A lower bound on the ³D° energy of Se²⁸⁺ from three moments of the distance between electrons

In Se²⁸⁺, N = 6 electrons move around a fixed nucleus of charge Z = 34. In atomic units their nonrelativistic Hamiltonian is H = Σ h_i + Σ 1/r_ij, with h = −½∇² − Z/r and the second sum over the 15 pairs. We bound E, the lowest energy with total spin S = 1, orbital angular momentum L = 2 and odd parity, in the continuum and not just in a basis set. H conserves those and the z components of S and L, so we fix them all. States and levels of H always mean those of this sector. Working is shown rounded, but the final bounds have been verified in interval arithmetic from the exact integrals. Bounds on E are rounded outwards, and the windows between them come from the printed numbers. Some other working uses unrounded values, so its last digits may not match, and a number printed as zero may only be small.

Shells and pairs
The levels of h are −Z²/2n², which is −578 for the K shell (1s) and −144.5 for the L shell (2s and 2p). Call everything orthogonal to them external, or X. There h ≥ −Z²/18 = −64.2. The lowest occupation of the shells is K²L⁴, with a one-electron energy of −(3/2)Z² = −1734. Its only ³D° term comes from the configuration 1s² 2s 2p³.

The mean of any function of r₁₂ in a pair state is a combination of the direct and exchange radial integrals F^k and G^k of its k-th Legendre component. For Z = 1 these are:
integral | r₁₂ | 1/r₁₂ | 1/r₁₂²
F⁰(1s,1s) | 35/16 | 5/8 | 2/3
F⁰(1s,2s) | 1007/162 | 17/81 | 0.09007
G⁰(1s,2s) | −896/19683 | 16/729 | 512/10935
F⁰(1s,2p) | 2549/486 | 59/243 | 0.08833
G¹(1s,2p) | −896/2187 | 112/2187 | 256/3645
F⁰(2s,2s) | 2167/256 | 77/512 | 4/105
F⁰(2s,2p) | 2001/256 | 83/512 | 17/420
G¹(2s,2p) | −837/256 | 45/512 | 3/56
F⁰(2p,2p) | 1815/256 | 93/512 | 11/210
F²(2p,2p) | −165/256 | 45/512 | 2/21

They scale as 1/Z, Z and Z². Here are the pair states at Z = 34, with the mean number of pairs that the ³D° term has in each.
pair | number | integrals | ⟨r₁₂⟩ | ⟨1/r₁₂⟩ | ⟨1/r₁₂²⟩
1s² ¹S | 1 | F⁰ | 0.06434 | 21.25 | 770.7
1s2s ¹S | 1/2 | F⁰ + G⁰ | 0.1815 | 7.882 | 158.2
1s2s ³S | 3/2 | F⁰ − G⁰ | 0.1842 | 6.390 | 49.99
1s2p ¹P° | 3/2 | F⁰ + (1/3)G¹ | 0.1502 | 8.836 | 129.2
1s2p ³P° | 9/2 | F⁰ − (1/3)G¹ | 0.1583 | 7.675 | 75.05
2s² ¹S | 0 | F⁰ | 0.2490 | 5.113 | 44.04
2s2p ¹P° | 1/2 | F⁰ + (1/3)G¹ | 0.1978 | 6.508 | 67.43
2s2p ³P° | 5/2 | F⁰ − (1/3)G¹ | 0.2619 | 4.516 | 26.15
2p² ¹S | 0 | F⁰ + (2/5)F² | 0.2009 | 7.371 | 104.6
2p² ³P | 3/2 | F⁰ − (1/5)F² | 0.2123 | 5.578 | 38.53
2p² ¹D | 3/2 | F⁰ + (1/25)F² | 0.2078 | 6.295 | 64.96
The pairs 2s² ¹S and 2p² ¹S have the same symmetry. The element between them, −G¹(2s,2p)/√3, is 0.05552 for r₁₂ and −1.725 for 1/r₁₂.

The upper bound
Summed over the pairs, the repulsion is 21.25 + (1/2)·7.882 + (3/2)·6.390 + (3/2)·8.836 + (9/2)·7.675 + (1/2)·6.508 + (5/2)·4.516 + (3/2)·5.578 + (3/2)·6.295 = 114.9, so the hydrogenic state has the energy −1619.1. With Z − q in place of Z in its orbitals, it has −(3/2)(Z² − q²) + 3.380(Z − q). That is least at q = 1.13, and gives E ≤ −1620.9. Hydrogenic orbitals with the separate charges 33.6 for 1s, 32.4 for 2s and 31.4 for 2p, made orthogonal in order of n, give E ≤ −1622.3.

A first lower bound
Bazley's inequality says that 1/r₁₂ ≥ Π(Π r₁₂ Π)⁻¹Π for any projector Π on pair states. For each pair we may choose Π according to where the other electrons are, since that commutes with everything that acts on the pair. Take Π to project on the KK, KL or LL pair states, whichever makes the number of K electrons 2. The resulting Hamiltonian conserves the occupation of the shells. With two K electrons, each pair within the K and L shells keeps a repulsion of 1/⟨r₁₂⟩. The exception is 2s² ¹S with 2p² ¹S, whose 2 × 2 matrix has to be inverted. That gives them 4.280 and 5.303, with −1.183 between them. All other pairs keep nothing.

In K²L⁴ the repulsion kept is 15.54 + (1/2)·5.510 + (3/2)·5.430 + (3/2)·6.656 + (9/2)·6.318 + (1/2)·5.055 + (5/2)·3.818 + (3/2)·4.710 + (3/2)·4.813 = 91.2, which gives an energy of −1642.8. In K²L³X, the K and L electrons must have spin 1/2 or 3/2. Of such terms, 1s² 2s² 2p with 1s² 2p³ ²P° keeps the least repulsion, 15.54 + 5.510 + 3·5.430 + (1/2)·6.656 + (3/2)·6.318 + 4.280 + (1/2)·5.055 + (3/2)·3.818 = 62.7 in 1s² 2s² 2p, likewise 68.6 in 1s² 2p³, and −1.0 between them. The lower eigenvalue of that matrix is 62.5. In the same way, each other occupation that occurs in the sector has a floor under its energy.
occupation | one-electron energy ≥ | lowest term | repulsion kept | floor
K²L³X | −1653.7 | 1s² 2s² 2p with 1s² 2p³ ²P° | 62.5 | −1591.2
K²L²X² | −1573.4 | 1s² 2s² with 1s² 2p² ¹S | 41.3 | −1532.1
KL⁵ | −1300.5 | – | 0 | −1300.5
KL⁴X | −1220.2 | – | 0 | −1220.2
KL³X² | −1139.9 | – | 0 | −1139.9
L⁵X | −786.7 | – | 0 | −786.7
L⁴X² | −706.4 | – | 0 | −706.4
Of the remaining occupations that symmetry doesn't rule out, K²LX³ has the lowest floor, −1466.7.
Every floor is higher, so E ≥ −1642.8.

Spending the spare energy
The other occupations have energy to spare, and we can trade it for more repulsion in the lowest one. Write V = 1/r₁₂, W = Π(Π r₁₂ Π)⁻¹Π and Q = 1 − Π. Bazley's inequality loses Δ = ΠVΠ − W. For any operator Y, expanding (1 − r₁₂Y)†V(1 − r₁₂Y) ≥ 0 gives V ≥ Y + Y† − Y†r₁₂Y. With Y = (1 − τ)W + τVΠ, that is V ≥ ΠVΠ − (1 − τ)²Δ + τ(QVΠ + ΠVQ). The last term takes the pair out of Π, and we remove it by completing a square with any κ > 0:
V ≥ ΠVΠ − (1 − τ)²Δ − τ²σ²/κ − κQ, where σ² = ΠV²Π − (ΠVΠ)².
The best τ is Δκ/(Δκ + σ²), which recovers τΔ. In return, a pair that is outside Π now attracts with strength κ. We use this only where the other electrons' shells are those of K²L⁴ less a pair in Π, with its own κ and τ for KK, KL and LL pairs, and keep Bazley's inequality elsewhere.

For example, 1s2p ³P° has Δ = 7.675 − 1/0.1583 = 1.36 and σ² = 75.05 − 7.675² = 16.1. For small κ a class of pairs recovers about κΔ²/σ². Summed over the pairs:
pairs | Δ | σ² | Δ²/σ²
KK | 5.71 | 319 | 0.10
KL | 12.0 | 211 | 0.68
LL | 6.00 | 76.0 | 0.47

Each other occupation pays for every pair whose removal leaves the same shells as removing a pair from K²L⁴. Its spare energy, the height of its floor above −1642.8, has to cover both that payment and the gain in the bound.
occupation | spare energy | payment
K²L³X | 51.6 | 2κ_KL + 3κ_LL
K²L²X² | 110.7 | κ_LL
KL⁵ | 342.3 | 5κ_KK + 10κ_KL
KL⁴X | 422.6 | κ_KK + 4κ_KL
KL³X² | 502.8 | κ_KL
L⁵X | 856.1 | 5κ_KK
L⁴X² | 936.3 | κ_KK

The occupation with the least to spare for each payment is K²L³X. A unit of its spare energy buys at first 0.68/2 = 0.34 from KL pairs or 0.47/3 = 0.16 from LL pairs. It pays nothing for KK pairs, so only the other occupations limit κ_KK. We optimize the prices in several forms, to two digits, and note which occupation has the least left over.
form | κ_KK | κ_KL | κ_LL | least left over | gain
all equal | 8.8 | 8.8 | 8.8 | K²L³X | 7.2
only KK pairs | 67 | 0 | 0 | KL⁵ | 3.1
only KK and KL pairs | 24 | 21 | 0 | K²L³X | 8.2
only KK and LL pairs | 67 | 0 | 15 | K²L³X | 6.4
all free | 40 | 13 | 5.4 | K²L³X | 9.3

The proof
KK pairs: σ²/κ is 319/40 = 7.98, so take τ = 0.42 ≈ 5.71/(5.71 + 7.98). The loss is 0.58²·5.71 + 0.42²·7.98 = 3.33.
KL pairs: σ²/κ is 211/13 = 16.2, so take τ = 0.42 ≈ 12.0/(12.0 + 16.2). The loss is 0.58²·12.0 + 0.42²·16.2 = 6.90.
LL pairs: σ²/κ is 76.0/5.4 = 14.1, so take τ = 0.30 ≈ 6.00/(6.00 + 14.1). The loss is 0.70²·6.00 + 0.30²·14.1 = 4.21.
So K²L⁴ keeps a repulsion of 114.9 − 14.4 = 100.5, for an energy of −1633.5. After paying, the lowest other floors are −1591.2 − 2·13 − 3·5.4 = −1633.4 for K²L³X, −1300.5 − 5·40 − 10·13 = −1630.5 for KL⁵ and −1532.1 − 5.4 = −1537.5 for K²L²X².

Result
−1633.6 ≤ E ≤ −1622.3. The window of 11.3 is 9.8% of the hydrogenic state's repulsion, where Bazley's inequality alone left 20.5.